Twisting He₂H₂⁵⁺

In shape I: Nucleus 1 (charge 2) is at (0,0,1.4); nucleus 2 (charge 2) is at (0,0,−1.4); nucleus 3 (charge 1) is at height z = 2.52, 1.68 from the z axis, at azimuth 0°; nucleus 4 (charge 1) is at height z = −2.52, 1.68 from the z axis, at azimuth 0°. They are held fixed. The last azimuths are increased by 60° in II, 120° in III and 180° in IV. An electron in ℝ³ has H = −½Δ − Σ Zᵢ/rᵢ in atomic units, Zᵢ being the 4 charges and rᵢ its distances to them. How do I, II, III and IV rank by the ground energy E, and by E + U with the nuclear repulsion U?

Bounds are rounded outwards (lower ones down, upper ones up). Differences and the percentage come from the printed bounds.

First, each one's point group, its repulsion, and the upper bound from an atomic orbital exp(−Zᵢrᵢ) on the best site:
I (C₂v): U = 4/√4.0768 + 4/2.8 + 4/√18.1888 + 1/5.04 is in [4.54595, 4.54596]. Site 1 feels the potential 1/2.02 + 2/2.8 + 1/4.26 ≈ 1.44, and gives E ≤ −3.44.
II (C₂): U = 4/√4.0768 + 4/2.8 + 4/√18.1888 + 1/√28.224 is in [4.53577, 4.53578]. Site 1 is as in I.
III (C₂): U = 4/√4.0768 + 4/2.8 + 4/√18.1888 + 1/√33.8688 is in [4.51937, 4.51938]. Site 1 is as in I.
IV (C₂h): U = 4/√4.0768 + 4/2.8 + 4/√18.1888 + 1/√36.6912 is in [4.51263, 4.51264]. Site 1 is as in I.

By Lieb's monotonicity theorem, E can't fall if none of the 6 distances shrinks.
E(I) ≤ E(II): going from one to the other stretches R₃₄ from 5.04 to 5.31.
E(II) ≤ E(III): going from one to the other stretches R₃₄ from 5.31 to 5.82.
E(III) ≤ E(IV): going from one to the other stretches R₃₄ from 5.82 to 6.06.

Write E = −k²/2. Relative to −½Δ + k²/2, each k/rᵢ has the eigenvalue 1/n on the nth shell of Sturmians (hydrogen orbitals with exponent k) about its site. Raising these to 1/(N+1) past shell N can only strengthen the attraction, and dropping them only weaken it, so finite matrices enclose E (Birman–Schwinger). The table has these enclosures, and how many of the 6 pairs they order.
N | I | II | III | IV | by E | by E+U | time
2 | [−5.57, −2.26] | [−5.57, −2.26] | [−5.57, −2.26] | [−5.57, −2.26] | 0 | 0 | 80 ms
4 | [−4.05, −2.92] | [−4.05, −2.91] | [−4.05, −2.91] | [−4.05, −2.91] | 0 | 0 | 90 ms
6 | [−3.70, −3.24] | [−3.70, −3.24] | [−3.70, −3.23] | [−3.70, −3.23] | 0 | 0 | 0.2 s
8 | [−3.60, −3.38] | [−3.60, −3.38] | [−3.59, −3.37] | [−3.59, −3.37] | 0 | 0 | 0.4 s
12 | [−3.535, −3.462] | [−3.535, −3.462] | [−3.534, −3.460] | [−3.533, −3.460] | 0 | 0 | 3.5 s

N = 12 leaves open I/II, I/III, I/IV, II/III, II/IV, III/IV in E + U. The ground state is invariant under its point group, and the same shells give a floor ρ under the second invariant level. So an invariant Gaussian trial function with variance σ² has Temple's E ≥ ⟨H⟩ − σ²/(ρ − ⟨H⟩).
I: 164 functions (4.4 s) give E ≤ ⟨H⟩ ≤ −3.505867 and σ² ≤ 0.000241; with ρ = −2.13, E(I) ≥ −3.505867 − 0.000241/1.375867 ≥ −3.50605.
II: 226 functions (5.5 s) give E ≤ ⟨H⟩ ≤ −3.505223 and σ² ≤ 0.000231; with ρ = −2.11, E(II) ≥ −3.505223 − 0.000231/1.395223 ≥ −3.50539.
III: 226 functions (7.1 s) give E ≤ ⟨H⟩ ≤ −3.504035 and σ² ≤ 0.000225; with ρ = −2.08, E(III) ≥ −3.504035 − 0.000225/1.424035 ≥ −3.50420.
IV: 164 functions (5.1 s) give E ≤ ⟨H⟩ ≤ −3.503481 and σ² ≤ 0.000232; with ρ = −2.06, E(IV) ≥ −3.503481 − 0.000232/1.443481 ≥ −3.50365.

With the best bounds above, the differences in E are II − I in [0.00047, 0.00083], III − II in [0.00102, 0.00136] and IV − III in [0.00038, 0.00072]. So I < II < III < IV. The widest enclosure is 8.3% of the least difference between I and IV, 0.002217. The differences in E + U are III − IV in [0.00601, 0.00637], II − III in [0.01503, 0.01539] and I − II in [0.00934, 0.00972]. So IV < III < II < I.